A stack of five layers of electrons and holes

Fermions with the Coulomb interaction fill parallel planes, each with density 1/(πr_s²) and a neutralizing background in that plane, with no tunnelling. In Hartree units, we bound the ground-state energy per particle, ε, for d = 1, 2 and 5.

Layer | Height z | Charge | r_s | Flavours | Principal masses
1 | 0 | −1 | 3 | 2 | 1, 5
2 | d | −1 | 1.5 | 2 | 2, 18
3 | 2d | −1 | 4 | 4 | 1, 2
4 | 3d | −1 | 2 | 1 | 2, 18
5 | 4d | 1 | 2 | 2 | 2

Bounds on ε are rounded outwards (lower ones down, upper ones up). Gaps and the trial's gain come from the printed numbers.

A layer with ν flavours has kinetic energy at least t = 1/(ν m r_s²), and its Fermi sea has the exchange energy −8/(3π√ν r_s), with m the masses' geometric mean and exchange reduced by the ellipse. From above, each layer is independently a sea, a polarized sea or a crystal (a polarized determinant of Gaussians on a triangular lattice). Let x be its share of the particles.

Layer | Share x | t | Exchange | Best state | Kinetic | Potential
1 | 16/161 | 0.0248 | −0.192 | polarized | 0.0497 | −0.2719
2 | 64/161 | 0.0370 | −0.372 | crystal | 0.1555 | −0.6111
3 | 9/161 | 0.0110 | −0.105 | crystal | 0.0590 | −0.2292
4 | 36/161 | 0.0417 | −0.394 | crystal | 0.0997 | −0.4716
5 | 36/161 | 0.0625 | −0.300 | crystal | 0.1574 | −0.4584
So Σxt = 0.0411 and ε ≤ −0.363.

From below (Onsager, Lieb–Narnhofer), smear each charge of layer i, and its background, over a ball of radius Rᵢ, and let zᵢⱼ be the layers' distances. By Newton's theorem that can only lower repulsion, and leaves attraction alone if Rᵢ + Rⱼ ≤ zᵢⱼ. The smeared energy is positive, once the self-energies 3x/(5R) are added. A sheet's potential is −2πn|z|, so unsmearing the backgrounds costs xᵢ⟨|zᵢⱼ + h − h′| − zᵢⱼ⟩/r_s,j² for each ordered pair of layers, h and h′ being heights in their balls. Within a layer that's 18xR/(35r_s²). For hollow shells 3/5 and 18/35 become 1/2 and 2/3.

d = 1 | 1 | 2 | 3 | 4 | 5
R | 1.69 | 1.46 | 1.5 | 0.5 | 0.5
R/r_s | 0.56 | 0.97 | 0.38 | 0.25 | 0.25
self-energy | 0.0353 | 0.1634 | 0.0224 | 0.2683 | 0.2683
own background | 0.0096 | 0.1327 | 0.0027 | 0.0144 | 0.0144
Opposite charges about touch for 3–5 (1.5 + 0.5 ≤ 2) and 4–5 (0.5 + 0.5 ≤ 1). The overlap 1–2 (1.69 + 1.46 > 1) costs 0.0147, 2–3 (1.46 + 1.5 > 1) costs 0.0067, 3–4 (1.5 + 0.5 > 1) costs 0.0011 and 1–3 (1.69 + 1.5 > 2) costs 0.0001. So ε ≥ 0.0411 − 0.7577 − 0.1738 − 0.0226, which certifies −0.913.

d = 2 | 1 | 2 | 3 | 4 | 5
R | 2.24 | 1.55 | 2.25 | 1 | 1
R/r_s | 0.75 | 1.0 | 0.56 | 0.50 | 0.50
self-energy | 0.0266 | 0.1539 | 0.0149 | 0.1342 | 0.1342
own background | 0.0127 | 0.1408 | 0.0040 | 0.0287 | 0.0287
Opposite charges about touch for 4–5 (1 + 1 ≤ 2). The overlap 1–2 (2.24 + 1.55 > 2) costs 0.0035, 2–3 (1.55 + 2.25 > 2) costs 0.0020 and 3–4 (2.25 + 1 > 2) costs 0.0005. The remaining overlap 1–3 costs less than 0.0001. So ε ≥ 0.0411 − 0.4638 − 0.2149 − 0.0061, which certifies −0.644.

d = 5 | 1 | 2 | 3 | 4 | 5
R | 3.24 | 1.62 | 4.12 | 2.16 | 2.16
R/r_s | 1.1 | 1.1 | 1.0 | 1.1 | 1.1
self-energy | 0.0184 | 0.1472 | 0.0081 | 0.0621 | 0.0621
own background | 0.0184 | 0.1472 | 0.0074 | 0.0621 | 0.0621
The overlaps 2–3 and 3–4 together cost less than 0.0001. So ε ≥ 0.0411 − 0.2979 − 0.2972 − 0.0001, which certifies −0.555.

ε ≥ | d = 1 | d = 2 | d = 5
equal shells | −1.060 (R = 0.5) | −0.661 (R = 1) | −0.595 (R = 1.57)
unequal shells | −0.850 | −0.631 | −0.578
unequal balls | −0.913 | −0.644 | −0.555
best gap/0.404, the trial's gain over Σxt | 121% | 66% | 48%